Two atoms in a one-dimensional trap with a point barrier

Atoms A and B of masses 1 and 6 move on a continuous line, each in a harmonic trap with ħ = ω = 1, at whose centre sits a fixed point barrier C. Pairs repel by gδ(x − x′), with g(AB) = 10, g(AC) = 2 and g(BC) = 5. E is the lowest level of even parity.

Bounds are rounded outwards (lower ones down, upper ones up). Gaps come from the printed numbers.

In mass-scaled coordinates this is a plane oscillator, where a pair of reduced mass μ makes a δ line of strength γ = g√μ: 10√(6/7) = 9.2582 for AB, 2√1 = 2.0000 for AC and 5√6 = 12.247 for BC. Each ordering fills a wedge of angle φ, with cos²φ = (6/7) × 1/1² = 6/7 (22.208°) for BAC, cos²φ = (6/7) × 6/6² = 1/7 (67.792°) for ABC and φ = 90° for ACB. Free levels are 1, 3, 3, 3, 5, 5, 5, 5, …, and hard cores on all three pairs give 1 + 180°/90.000° in ACB, so 1 ≤ E ≤ 3.

In the free state with (0, 0) quanta along and across AB, √π V = 9.2582 + 2.0000 + 12.247 ≈ 23.505, so first order estimates 1 + 23.505/√π = 14.261, beyond even the hard-core value.

Weinstein weakens each line by letting it act on only n Hermite modes. With G their free resolvent, each negative eigenvalue of 1/γ + G(ε) is a level lifted above ε. Take ε = 2.36 and the mode exp(−x²/2), which leaves 1.86 for the motion across. On one line G = Γ(−0.68)/2Γ(−0.18) = 0.3239. Between lines √π G = Σⱼ C(2j, j) 4⁻ʲ cos²ʲφ/(2j + 1 − ε):
AB and AC: −1/1.36 + (3/7)/0.64 + (27/98)/2.64 + (135/686)/4.64 + (405/2744)/6.64 + …, so the whole series gives G = 0.0822
AB and BC: −1/1.36 + (1/14)/0.64 + (3/392)/2.64 + (5/5488)/4.64 + 0.000114/6.64 + …, so G = −0.3501
AC and BC: −1/1.36, so G = −0.4148.
On AB, AC and BC, 1/γ + G = [[0.1080 + 0.3239, 0.0822, −0.3501], [0.0822, 0.5000 + 0.3239, −0.4148], [−0.3501, −0.4148, 0.0816 + 0.3239]], with eigenvalues −0.017, 0.504 and 1.17. Of one free level under 2.36, none can stay, so E ≥ 2.36. At 2.41, [[0.486, 0.131, −0.330], [0.131, 0.878, −0.400], [−0.330, −0.400, 0.460]] lifts zero of one, too few.

Rayleigh–Ritz with polynomials in each wedge's polar coordinates gives upper bounds. Gaps are relative to the shift from 1, about 1.77.
n | trial functions | lower | upper | gap | time
1 | hard cores | 2.36 | 3.00 | 36% | 0.13 s
2 | 19 | 2.743 | 2.779 | 2.0% | 0.14 s
4 | 61 | 2.7675 | 2.7719 | 0.25% | 0.22 s
8 | 127 | 2.77078 | 2.77177 | 0.056% | 0.49 s
16 | 271 | 2.77149 | 2.77176 | 0.015% | 1.2 s
32 | 433 | 2.771676 | 2.771756 | 0.0045% | 4.0 s
So 2.771676 ≤ E ≤ 2.771756. Eight modes give 2.493 without AB (whose trial ⟨V⟩ is 0.016), 2.513 without AC (whose trial ⟨V⟩ is 0.109) and 2.001 without BC (whose trial ⟨V⟩ is 0.050).

The same methods enclose the other low levels of this symmetry.
level | free | bounds (lower at n = 8) | all cores hard
second | 3 | [3.51503, 3.51515] | 1 + 180°/67.792° ≈ 3.655 in ABC
third | 3 | [4.63044, 4.63079] | 3 + 180°/90.000° ≈ 5.000 in ACB
fourth | 3 | [4.7366, 4.7397] | 1 + 360°/90.000° ≈ 5.000 in ACB
fifth | 5 | [5.48862, 5.48903] | 3 + 180°/67.792° ≈ 5.655 in ABC
sixth | 5 | [6.102720, 6.102722] | 1 + 360°/67.792° ≈ 6.310 in ABC

Scaling all couplings:
g(AB), g(AC), g(BC) | lower at n = 16 | upper
1, 0.2, 0.5 | 1.87489 | 1.87506
5, 1, 2.5 | 2.61522 | 2.61557
20, 4, 10 | 2.86836 | 2.86857
100, 20, 50 | 2.96879 | 2.96895